Where are the electrons of Rh⁹⁺?

Rh⁹⁺ (krypton-like rhodium) has 36 electrons and a fixed nucleus, with H = Σᵢ(−½∇ᵢ² − 45/rᵢ) + W (continuum, nonrelativistic, atomic units), where W sums 1/rᵢⱼ over 630 pairs. Let n count the electrons within R of the nucleus. Bound ⟨n⟩ in an exact ground state, of energy E, for R = 0.047, 0.18, 0.65 and 1.4 bohr.

Bounds are rounded outwards (lower ones down, upper ones up). The gap and percentages come from the printed numbers.

The Hartree–Fock determinant [Ar] 3d¹⁰ 4s² 4p⁶ ¹S gives E ≤ −4664. So for any number t, a lower bound L on H + tn gives, in the ground state, t⟨n⟩ ≥ L − E ≥ L + 4664. Smearing the 36 electrons to Gaussians of width s lowers their repulsion, and their difference from a screening charge (charges q shaped like exp(−r²/a²)) has a positive Coulomb energy. Dropping that square gives Onsager's inequality W ≥ Σᵢu(rᵢ) − D, with u(r) = maxₛ[Σq erf(r/√(a² + s²))/r − 1/(√(2π)s)] and D = ΣΣqq′/√(π(a² + a′²)). That leaves independent electrons, whose lowest levels we add up. At t = 0, (q, a) = (1.8, 0.034), (6.2, 0.1), (16.9, 0.29), (11, 0.78) gives D ≤ 1646.92 (the unrounded sum of self-energies near 38.0, 153, 393, 61.9 and cross terms near 119, 118, 28.6, 385, 97.9, 252). At a few radii, with one term for each Gaussian and the smeared electron's self-energy last, adding the terms as rounded:

r | best s | u(r) | screened charge 45 − ru
0.02 | 0.024 | 45 + 67 + 65 + 16 − 17 = 176 | 41.5
0.05 | 0.032 | 31.3 + 61.9 + 64.7 + 15.9 − 12.5 = 161.3 | 36.9
0.1 | 0.048 | 17.7 + 49.5 + 62.5 + 15.8 − 8.3 = 137.2 | 31.3
0.2 | 0.080 | 9.0 + 30.2 + 55.2 + 15.5 − 5.0 = 104.9 | 24.0
0.5 | 0.18 | 3.60 + 12.39 + 32.51 + 13.70 − 2.22 = 59.98 | 15.0
1 | 0.38 | 1.80 + 6.20 + 16.85 + 9.87 − 1.05 = 33.67 | 11.3
2 | 0.85 | 0.90 + 3.10 + 8.44 + 5.42 − 0.47 = 17.39 | 10.2

Lower bounds on the filled levels of −½∇² − 45/r + u are 1s² −842.56, 2s² −127.97, 2p⁶ −120.08, 3s² −29.05, 3p⁶ −25.77, 3d¹⁰ −19.56, 4s² −9.29, 4p⁶ −8.16, so E ≥ −3137.40 − 1646.92 ≥ −4785. That gap, 121 or 2.6% of the upper bound's size, gets divided by t, so t can't be small, while a large t distorts the atom.

The term tn is a barrier of radius R for t > 0, which bounds the count from below, and a well for t < 0, which bounds it from above. The screening is refitted each time. The table has the best t tried from a round series, and, if that gives information, a smaller and a larger one.

R | t | L | count
0.047 | 200 | −4397 | ≥ 1.3
0.047 | 500 | −3888 | ≥ 1.5
0.047 | 1000 | −3301 | ≥ 1.3
0.047 | −200 | −5216 | ≤ 2.8
0.047 | −500 | −5968 | ≤ 2.7
0.047 | −1000 | −7666 | ≤ 3.1
0.18 | 50 | −4302 | ≥ 7.2
0.18 | 100 | −3879 | ≥ 7.8
0.18 | 200 | −3328 | ≥ 6.6
0.18 | −30 | −5105 | ≤ 14.7
0.18 | −70 | −5581 | ≤ 13.1
0.18 | −150 | −6756 | ≤ 14.0
0.65 | 15 | −4376 | ≥ 19.2
0.65 | 30 | −4035 | ≥ 20.9
0.65 | 70 | −3510 | ≥ 16.4
0.65 | −15 | −5225 | ≤ 37.4 (no information)
0.65 | −30 | −5713 | ≤ 35.0
0.65 | −70 | −7121 | ≤ 35.1
1.4 | 15 | −4317 | ≥ 23.1
1.4 | 30 | −3917 | ≥ 24.9
1.4 | 70 | −3298 | ≥ 19.5
1.4 | −500 | −22778 | ≤ 36.3 (no information)

For the barrier of height 500 and radius 0.047, (q, a) = (1.4, 0.039), (6.5, 0.11), (17.2, 0.3), (10.7, 0.82) gives D ≤ 1548.28 and, per electron, the lower bounds 1s² −504.60, 2p⁶ −109.06, 2s² −103.32, 3s² −25.20, 3p⁶ −24.08, 3d¹⁰ −20.98, 4s² −8.56, 4p⁶ −7.92, so H + tn ≥ −2339.52 − 1548.28 ≥ −3888. Hence ⟨n⟩ ≥ (−3888 + 4664)/500 ≥ 1.5.

For the well of depth 500 and radius 0.047, (q, a) = (2.3, 0.032), (5.7, 0.084), (15.9, 0.27), (12, 0.7) gives D ≤ 1794.75 and, per electron, the lower bounds 1s² −1237.95, 2p⁶ −153.02, 2s² −140.45, 3p⁶ −30.78, 3s² −30.57, 3d¹⁰ −17.86, 4s² −9.46, 4p⁶ −9.00, so H + tn ≥ −4172.26 − 1794.75 ≥ −5968. Hence ⟨n⟩ ≤ (−5968 + 4664)/(−500) ≤ 2.7.

Taking the best rows, and that the count lies between 0 and 36:

R | subshells with ⟨r⟩ < R | determinant's count | certified count | enclosed charge 45 − ⟨n⟩
0.047 | 1s | 2.0 | 1.5 to 2.7 | 42.3 to 43.5
0.18 | 1s 2s 2p | 10.0 | 7.8 to 13.1 | 31.9 to 37.2
0.65 | 1s 2s 2p 3s 3p 3d | 27.9 | 20.9 to 35.0 | 10.0 to 24.1
1.4 | 1s 2s 2p 3s 3p 3d 4s 4p | 35.2 | 24.9 to 36.0 | 9.0 to 20.1

The intervals span 60%, 53%, 51% and 32% of the determinant's counts. On average at most 11.1 electrons lie beyond 1.4 bohr.